Delsarte–Yudin bounds for 44 particles on the sphere S² with the attractive–repulsive power law r⁶ − 10r²

N = 44 classical particles lie on the unit sphere in ℝ³, and r is the chord between two. The energy E sums r⁶ − 10r² over all 946 pairs, and E₀ is its minimum. Particles may coincide.

Bounds are rounded outwards (lower ones down, upper ones up). Gaps and the slack on the trial come from the printed bounds.

Write r⁶ − 10r² as f(t), with t = x·y = 1 − r²/2. The zonal polynomials of S² are P₁ = t, P₂ = (3t² − 1)/2, P₃ = (5t³ − 3t)/2, P₄ = (35t⁴ − 30t² + 3)/8, P₅ = (63t⁵ − 70t³ + 15t)/8, … By the addition theorem, each structure factor S_k = 1 + (1/22) Σ_pairs P_k(t) is a sum of squares. For h = Σ c_k P_k,
E = 968 c₀ − 22 h(1) + Σ_pairs (f − h) + 22 Σ_(k≥1) c_k S_k,
so E₀ ≥ 968 c₀ − 22 h(1) if h ≤ f and c₁, c₂, … ≥ 0. Numerically f = −4.00 − 8.80 P₁ + 16.0 P₂ − 3.20 P₃. The negative P₁ term rules out h = f.

Linear programs find h, and interval arithmetic proves h ≤ f. The dual optimum (uncertified) gives a particle w partners at each contact point t, and its first negative S_k shows the least degree worth trying next.
degree | t (w) with w ≥ 0.01 | f(t) | lower bound | next S_k ≤ −0.002 (k ≤ 30) | seconds
1 | 0.087 (43) | −12.172 | −11515 | S₂ = −20 | 0.03
2 | 0.225 (30.9), 1 (12.1) | −11.776, 0 | −8005 | – | 0.02

The best of 300 descents puts the particles on 3 sites, to within r = 0.02: 2 sites holding 15 and 1 site holding 14. Pairs of sites lie at t = 0.087 (×3). Its S_k start 17, 0.36, 11, 25, 19, 6.9. Its verified energy gives −8005 ≤ E₀ ≤ −7850. Random positions average −3784, so the correlation energy (the amount that the upper bound saves) is 4066. Relative to the correlation energy, the gap is 90% at degree 1 and 3.8% at 2.

A short certificate is exactly
h = −8.271 + 8.27 P₂,
with h ≤ f proved on 10 subintervals. It has h(1) = −0.001 against f(1) = 0, so E₀ ≥ −8007. Its slack on the trial is 157. From unrounded values, S₂ supplies 41.7% of that. The table shares out the rest, assigning the trial's pairs to the nearest local minimum of f − h.
t | P₂ | f | h | pairs | share of slack
0.225 | −0.424 | −11.776 | −11.778 | 645 | 58.1%
1 | 1 | 0 | −0.001 | 301 | 0.2%

The same h gives E₀ ≥ −4.1355N² + 0.0005N for every N.
N | lower | trial's sites × occupancy | upper
42 | −7296 | 3×14 | −7156
43 | −7647 | 1×15 + 2×14 | −7497
44 | −8007 | 2×15 + 1×14 | −7850
45 | −8375 | 3×15 | −8215
46 | −8751 | 1×16 + 2×15 | −8580

Must particles come close? If all pairs have r ≥ r₀, h ≤ f is only needed there, and degree 30 gives E ≥ −8004 for r₀ = 0.05, E ≥ −7980 for r₀ = 0.1 and E ≥ −7793 for r₀ = 0.2. The last exceeds the upper bound, so every ground state has a pair with r < 0.2.